The magnetization curve of the spin-(1, ½, ½) Heisenberg bond-alternating diamond chain

Each cell n ∈ ℤ has spins aₙ, bₙ and cₙ of lengths 1, ½ and ½ (ħ = 1), and

H = H₀ − h Sᶻ_total, with H₀ = Σₙ [aₙ·bₙ + aₙ·cₙ + 2 (bₙ·aₙ₊₁ + cₙ·aₙ₊₁) + 0.5 bₙ·cₙ].

Bound M, the ground state's Sᶻ per cell, for h ≥ 0.

Bounds on energies, M and h are rounded outwards (lower ones down, upper ones up). Widths come from the printed bounds.

Let e(h) be the ground-state energy per cell. At h = 3.5, the translates of

K = 0.5 a₁·b₁ + 0.5 a₂·b₂ + 0.5 a₁·c₁ + 0.5 a₂·c₂ + 2 b₁·a₂ + 2 c₁·a₂ + 0.25 b₁·c₁ + 0.25 b₂·c₂ − 0.5 aᶻ₁ − 3 aᶻ₂ − 3 bᶻ₁ − 0.5 bᶻ₂ − 3 cᶻ₁ − 0.5 cᶻ₂

add up to H. The lowest sectors of K begin at −5.317 for total Sᶻ = 0 (36 states), −5.621 for 1 (30), −5.7421 for 2 (17) and −5.526 for 3 (6). So e(3.5) ≥ −5.743.

Below, L ≤ e comes in the same way from clusters of up to eight spins, with the best added operator that cancels between translates. These are separate certificates, which are not printed, and L(3.5) = −5.601 improves on the bound from K. A matrix-product state with ⟨H₀⟩ ≤ ε and magnetization m (both rounded safely) gives e ≤ U = ε − hm, rounded up. Reversing all spins shows that M ≥ 0 for h > 0. A ground state at h is a trial state at h′, so (h′ − h)M ≤ U(h) − L(h′), and the best h′ on each side gives the last column. A cluster certificate proves M = 2 for h > 6.001.

h | ε | m | U | L | proved M
0 | −4.2527 | 0 | −4.2527 | −4.354 | within ±0.13
0.5 | −4.2342 | 0.0423 | −4.2553 | −4.354 | 0 to 0.23
1 | −4.1618 | 0.1388 | −4.3006 | −4.382 | 0 to 0.34
1.5 | −4.0141 | 0.256 | −4.3981 | −4.478 | 0.04 to 0.48
2 | −3.764 | 0.3984 | −4.5608 | −4.639 | 0.17 to 0.64
2.5 | −3.403 | 0.5585 | −4.7992 | −4.877 | 0.32 to 0.79
3 | −2.9237 | 0.7326 | −5.1215 | −5.194 | 0.48 to 0.96
3.5 | −2.2906 | 0.9269 | −5.5347 | −5.601 | 0.68 to 1.12
4 | −2.0303 | 1 | −6.0303 | −6.09 | 0.85 to 1.26
4.5 | −1.067 | 1.2283 | −6.5943 | −6.658 | 1.00 to 1.43
5 | −0.2027 | 1.4103 | −7.2542 | −7.309 | 1.19 to 1.61
5.5 | 0.8039 | 1.6018 | −8.006 | −8.058 | 1.39 to 1.74
6 | 3.12501 | 2 | −8.87499 | −8.87501 | 1.63 to 2
6.5 | 3.125 | 2 | −9.875 | −9.875 | 2

The trial magnetization rises at every step of this grid until it saturates.

At h = 3, the rows 2.5 and 3.5 give (−4.877 + 5.1215)/0.5 ≤ M ≤ (−5.1215 + 5.601)/0.5. That interval depends on the cluster (a run of sites in the order a₁, b₁, c₁, a₂, …) as follows.

best of up to three clusters of each length, by the sum of both L | L(2.5) | L(3.5) | M(3) | width, as a part of saturation | time
a₁…a₂ | −5.297 | −5.856 | 0 to 1.47 | 74% | 0.1 s
a₁…b₂ | −5.106 | −5.798 | 0.03 to 1.36 | 67% | 0.2 s
b₁…a₃ | −4.976 | −5.682 | 0.29 to 1.13 | 42% | 0.3 s
a₁…a₃ | −4.901 | −5.613 | 0.44 to 0.99 | 28% | 1 s
first table (up to 8 spins) | −4.877 | −5.601 | 0.48 to 0.96 | 24% | 5 s

The rounded table can't prove an exactly flat plateau, but it limits how wide one can be. A state of magnetization M has ⟨H₀⟩ ≥ L + hM for every row of the first table. To be a ground state it must lie at or below every trial energy, which is possible only between the fields listed here for chosen values of M.

M | ⟨H₀⟩ ≥ | lowest h | highest h
0 | −4.354 | 0 | (−4.0141 + 4.354)/0.256 ≤ 1.33
1 | −2.09 | (−2.09 + 2.9237)/(1 − 0.7326) ≥ 3.11 | (−1.067 + 2.09)/(1.2283 − 1) ≤ 4.49